BN¹¹⁺ at a bond length of 0.15: from a local energy fitted at a few configurations to a proof

An electron moves around two fixed nuclei on the z axis: A, of charge 7, at z = −0.075, and B, of charge 5, at z = 0.075. Its distances are a from A and b from B. E is the ground-state energy. In atomic units, without the constant Coulomb energy between A and B,
  H = −∇²/2 + V, with V = −7/a − 5/b.
A large variational calculation gives E ≈ −54.5674 (computed), and the continuum starts at 0. The task is to prove a lower bound without a basis set.

Use the prolate spheroidal coordinates λ = 20(a + b)/3 and μ = 20(a − b)/3, and let p = λ² − μ², so that λ ≥ 1, −1 ≤ μ ≤ 1 and V = 80μ/(3p) − 160λ/p. The lowest state is unique and has no nodes, so it is a function of λ and μ. With Δ = ∇²,
  |∇λ|² = 1600(λ² − 1)/(9p), |∇μ|² = 1600(1 − μ²)/(9p), ∇λ·∇μ = 0, Δλ = 3200λ/(9p), Δμ = −3200μ/(9p).

The local energy of φ = exp(−S) is
  W = Hφ/φ = V + ΔS/2 − |∇S|²/2.
For any state ψ of this form, integration by parts gives ⟨ψ|H − W|ψ⟩ = ∫|∇ψ − ψ∇φ/φ|²/2 ≥ 0, so E ≥ inf W (Barta's inequality). Here S must be finite inside the region. It may have cusps, but no kink across a surface, which would add a delta function to W. It is easy to choose the coefficients that maximize the lowest W on a sample of configurations, but that proves nothing, since the optimum tends to push W down wherever it is not sampled. So minimize W numerically to find a counterexample, a simple configuration where W is lower, add it to the sample, and optimize again. The coefficients are rounded one at a time, optimizing the rest again. Rounding can lower W a little. The final bound is a round number just below inf W, and its gap to E comes from the printed numbers. Where W can diverge, the constraint is that its leading coefficient is not negative. Limits are for ε → 0⁺.

Take S = αλ + βμ + γ ln(4 − μ) + δ ln(1 + λ), for which
  W = 160(10α − 9)λ/(9p) + 80(3 − 20β)μ/(9p) + 1600δλ/(9p(1 + λ)) − 800δ(λ² − 1)/(9p(1 + λ)²) + 1600γμ/(9p(4 − μ)) − 800γ(1 − μ²)/(9p(4 − μ)²) − 800(α + δ/(1 + λ))²(λ² − 1)/(9p) − 800(1 − μ²)(β − γ/(4 − μ))²/(9p).
The last two terms of S were picked by scanning about 25 simple ones, with constants sized from the variational wave function. That scan already optimized S over all configurations, and proved E ≥ −55.45 with
  S = 0.7897λ + 1.033μ + 3.5 ln(4 − μ) − 0.143 ln(1 + λ).
Here the coefficients are found again from a sample, and the known optimum's gap to E sets how finely to round, and when to stop.

Begin with a sample of typical configurations, drawn at random from the variational wave function and moved to the nearest points of a coarse grid:
  λ = 3, μ = −1 (on the axis, 0.15 from A): W ≈ −63.333 + 66.667α + 22.222β − 4.4444γ + 11.111δ − (9.4281α + 2.357δ)²
  λ = 3, μ = −0.5 (0.19 from A): W ≈ −56.381 + 60.952α + 10.159β − 2.6337γ + 10.159δ − (9.015α + 2.2537δ)² − (2.7603β − 0.61339γ)²
  λ = 3, μ = 0 (in the midplane): W ≈ −53.333 + 59.259α − 0.61728γ + 9.8765δ − (8.8889α + 2.2222δ)² − (3.1427β − 0.78567γ)²
  λ = 2, μ = 0 (in the midplane): W ≈ −80 + 88.89α − 1.389γ + 22.22δ − (8.165α + 2.722δ)² − (4.714β − 1.179γ)²
  λ = 2, μ = 0.5 (0.11 from B): W ≈ −81.778 + 94.815α − 23.704β + 5.3212γ + 23.704δ − (8.4327α + 2.8109δ)² − (4.2164β − 1.2047γ)²
  λ = 1.5, μ = −0.5 (0.075 from A): W ≈ −126.67 + 133.33α + 44.444β − 11.523γ + 44.444δ − (7.4536α + 2.9814δ)² − (5.7735β − 1.283γ)²
The last was added because the fit to the others overshot the computed E by too much.

Round 1. The best coefficients for the sample are about δ = −6, γ = −8.4, β = −1.34 and α = 2.4478, and the lowest W in it is then −39.11. That is above the computed E, so W must be lower somewhere else.
A counterexample is λ = 1, μ = 1 − ε (at B), where
  εW → 800α/9 − 800β/9 + 800γ/27 + 400δ/9 − 200/3.
With these coefficients that is −250, so W → −∞. Add it to the sample.

Round 2. The best coefficients for the sample are about δ = −1.4, γ = 5.3, β = 1.47 and α = 1.1534, and the lowest W in it is then −53.29. That is above the computed E, so W must be lower somewhere else.
A counterexample is λ = 1, μ = ε − 1 (at A), where
  εW → 800α/9 + 800β/9 − 160γ/9 + 400δ/9 − 280/3.
With these coefficients that is −17, so W → −∞. Add it to the sample.

Round 3. The best coefficients for the sample are about δ = −0.8, γ = 5.14, β = 1.521 and α = 0.9577, and the lowest W in it is then −53.57. That is above the computed E, so W must be lower somewhere else.
A counterexample is λ = 1, μ = 0.99 (between A and B, 0.00075 from B), where
  W ≈ −6713.57 + 8933.56α − 8844.22β + 2928.47γ + 4466.78δ − (9.42809β − 3.13226γ)².
With these coefficients that is −134.2. Add it to the sample.

Round 4. The best coefficients for the sample are about δ = −0.75, γ = 5.04, β = 1.49 and α = 0.9438, and the lowest W in it is then −53.64. That is above the computed E, so W must be lower somewhere else.
A counterexample is λ = 1, μ = 0.9 (between A and B, 0.0075 from B), where
  W ≈ −715.79 + 935.67α − 842.11β + 262.4γ + 467.84δ − (9.4281β − 3.0413γ)².
With these coefficients that is −117.5. Add it to the sample.

Round 5. The best coefficients for the sample are about δ = −0.44, γ = 4.38, β = 1.287 and α = 0.859, and the lowest W in it is then −54.17. That is above the computed E, so W must be lower somewhere else.
A counterexample is λ = 1, μ = 0.5 (between A and B, 0.038 from B), where
  W ≈ −195.6 + 237α − 118.5β + 26.61γ + 118.5δ − (9.428β − 2.694γ)².
With these coefficients that is −80.2. Add it to the sample.

Round 6. The best coefficients for the sample are about δ = −0.148, γ = 3.65, β = 1.065 and α = 0.789, and the lowest W in it is then −55.23.
A counterexample is λ = 1, μ = 0.3 (between A and B, 0.053 from B), where
  W ≈ −167.03 + 195.36α − 58.608β + 9.347γ + 97.68δ − (9.4281β − 2.5481γ)².
With these coefficients that is −56.20. Add it to the sample.

Round 7. The best coefficients for the sample are about δ = −0.13, γ = 3.62, β = 1.056 and α = 0.7833, and the lowest W in it is then −55.30.
A counterexample is λ = 1.2, μ = −1 (on the axis, 0.015 from A), where
  W ≈ −496.97 + 484.85α + 404.04β − 80.808γ + 202.02δ − (9.4281α + 4.2855δ)².
With these coefficients that is −55.93. Add it to the sample.

Round 8. The best coefficients for the sample are about δ = −0.132, γ = 3.63, β = 1.059 and α = 0.785, and the lowest W in it is then −55.33.
A counterexample is λ = 1.5, μ = 0.3 (0.090 from B), where
  W ≈ −107.41 + 123.46α − 24.691β + 3.9379γ + 41.152δ − (7.1722α + 2.8689δ)² − (6.1195β − 1.6539γ)².
With these coefficients that is −55.58. Add it to the sample.

Round 9. The best coefficients for the sample are about δ = −0.147, γ = 3.4, β = 1.013 and α = 0.7906, and the lowest W in it is then −55.37.
A counterexample is λ = 1/ε + 1, μ = 0 (far away, in the midplane), where
  W → −800α²/9.
With these coefficients that is −55.56. Add it to the sample.

Round 10. The best coefficients for the sample are about δ = −0.143, γ = 3.4, β = 1.013 and α = 0.789, and the lowest W in it is then −55.39.
A counterexample is λ = 1.2, μ = 0.4 (0.060 from B), where
  W ≈ −141.67 + 166.67α − 55.556β + 10.931γ + 69.444δ − (5.5277α + 2.5126δ)² − (7.6376β − 2.1216γ)².
With these coefficients that is −55.50. Add it to the sample.

Round 11. The best coefficients for the sample are about δ = −0.14, γ = 3.43, β = 1.019 and α = 0.7885, and the lowest W in it is then −55.40.
No configuration is much lower now. With S = 0.7885λ + 1.019μ + 3.43 ln(4 − μ) − 0.14 ln(1 + λ), the inequality W ≥ −55.5, with its denominators cleared, was verified rigorously for all configurations by Bernstein subdivision. That proves E ≥ −55.5, which leaves a gap of 0.93 to the computed E. This bound is worse than the −55.45 that the scan had already proved. Without rounding, the lowest W in the sample could reach −55.39 (computed). So no coefficients can give more than about that, and the rest of the gap needs more terms.